The order of the low levels of He₂H³⁺ (triangle with sides R and 3R/2 at 60°, R = 1.25 bohr)

Two electrons move in the continuum around fixed nuclei: He(1) is a distance R from He(2) and H is 3R/2 from it, at an angle of 60°, where R = 1.25. In atomic units Ĥ = h₁ + h₂ + 1/r₁₂, with h = −∇²/2 − 2/r_He(1) − 2/r_He(2) − 1/r_H. Energies omit the nuclear repulsion, 4/1.25 + 2/1.654 + 2/1.875 ≈ 5.476. The point group is Cs, with He(1) at (0.65, 0, 0), He(2) at (−0.43, −0.63, 0) and H at (−0.43, 1.25, 0). Levels are numbered 1¹A′, 2¹A′, … in each sector. How much of their order can be proved?

Bounds are rounded outwards (lower ones down, upper ones up). Gaps come from the printed numbers.

The states of h below −0.9 are counted by the eigenvalues above 1 of its Birman–Schwinger kernel. Expanding that in 1518 Sturmians, with a bound on the rest, shows that eigenvalue number 15 is at most 0.964, so there are only 14: 10×a′ + 4×a″. Gaussian orbitals |i⟩ approximate those, and 5×a′ + 3×a″ more allow for correlation. Bounds on their residuals prove h ≥ Σ eᵢ|i⟩⟨i| − 0.9(1 − P), where P projects on all 22. These are the main ones used below, with their radius about the centre of charge, their mean inverse distance from each kind of centre (which shows where they sit) and their e:

orbital | √⟨r²⟩ | ⟨1/r_He(1)⟩ | ⟨1/r_He(2)⟩ | ⟨1/r_H⟩ | e
1a′ | 0.910 | 1.55 | 1.46 | 0.62 | −4.575
2a′ | 1.14 | 1.42 | 1.53 | 0.56 | −3.323
3a′ | 1.51 | 0.75 | 0.66 | 1.21 | −2.540
1a″ | 1.61 | 0.74 | 0.72 | 0.54 | −2.140
4a′ | 2.2 | 0.66 | 0.61 | 0.46 | −1.796

Without repulsion a configuration has its bare energy, the sum of its e. A state with an electron outside P is only known to lie above −4.575 − 0.9 = −5.475, a ceiling on every bound from these orbitals. Bazley's projection restores part of the repulsion: by Cauchy–Schwarz, 1/r₁₂ is at least the operator that is (Q r₁₂ Q)⁻¹ on a set Q of configurations and 0 elsewhere, so that replacement lowers every level. Here Q holds all 484 products, and the true Ĥ in the same space gives upper bounds (13 s). Each gap is relative to the level's distance below the one-electron ion at −4.574.

level | leading configuration (uncertified) | its bare energy | lower | upper | gap
1¹A′ | (1a′)² 97% | −4.575 − 4.575 = −9.150 | −8.131 | −8.070 | 1.7%
1³A′ | 1a′ 2a′ 99% | −4.575 − 3.323 = −7.898 | −7.202 | −7.185 | 0.65%
2¹A′ | 1a′ 2a′ 93% | −4.575 − 3.323 = −7.898 | −6.767 | −6.665 | 4.9%
2³A′ | 1a′ 3a′ 98% | −4.575 − 2.540 = −7.115 | −6.532 | −6.509 | 1.2%
3¹A′ | 1a′ 3a′ 93% | −4.575 − 2.540 = −7.115 | −6.444 | −6.389 | 3.0%
1³A″ | 1a′ 1a″ 97% | −4.575 − 2.140 = −6.715 | −6.109 | −6.094 | 0.99%
1¹A″ | 1a′ 1a″ 93% | −4.575 − 2.140 = −6.715 | −6.023 | −5.990 | 2.3%
3³A′ | 1a′ 4a′ 96% | −4.575 − 1.796 = −6.371 | −5.869 | −5.855 | 1.1%
4¹A′ | 1a′ 4a′ 81% | −4.575 − 1.796 = −6.371 | −5.812 | −5.784 | 2.3%
5¹A′ | (2a′)² 66% | −3.323 − 3.323 = −6.646 | −5.784 | −5.717 | 5.9%

The same calculation puts every other level at −5.624 or above, so exactly 6·1 + 4·3 = 18 states lie lower, counting each level's spin and spatial degeneracy. The proved order is 1¹A′ < 1³A′ < 2¹A′ < 2³A′ < 3¹A′ < 1³A″ < 1¹A″ < 3³A′ < {4¹A′, 5¹A′}, with overlapping enclosures in braces. Repulsion puts 3³A′ below 5¹A′, although 1a′ 4a′ starts 0.275 above (2a′)².

Separate Temple–Lehmann bounds with correlated Gaussians narrow 1¹A′ to [−8.0764585, −8.0764012], 1³A′ to [−7.186662, −7.186528], 2¹A′ to [−6.67824, −6.67762], 3¹A′ to [−6.4014, −6.4001] and 1³A″ to [−6.096928, −6.096406].

Where one configuration makes up at least half of both a triplet and a singlet of the same symmetry, the best of these enclosures test Hund's rule. The means are those of the pure configuration in each spin:

configuration | levels | ⟨r₁₂⟩ | ⟨1/r₁₂⟩ | singlet − triplet | lower level
1a′ 2a′ | 1³A′, 2¹A′ | 1.56, 0.998 | 0.729, 1.36 | [0.508288, 0.509042] | triplet
1a′ 3a′ | 2³A′, 3¹A′ | 1.84, 1.64 | 0.625, 0.782 | [0.1076, 0.1319] | triplet
1a′ 1a″ | 1³A″, 1¹A″ | 1.79, 1.60 | 0.651, 0.808 | [0.073406, 0.106928] | triplet
1a′ 4a′ | 3³A′, 4¹A′ | 2.16, 2.09 | 0.541, 0.658 | [0.043, 0.085] | triplet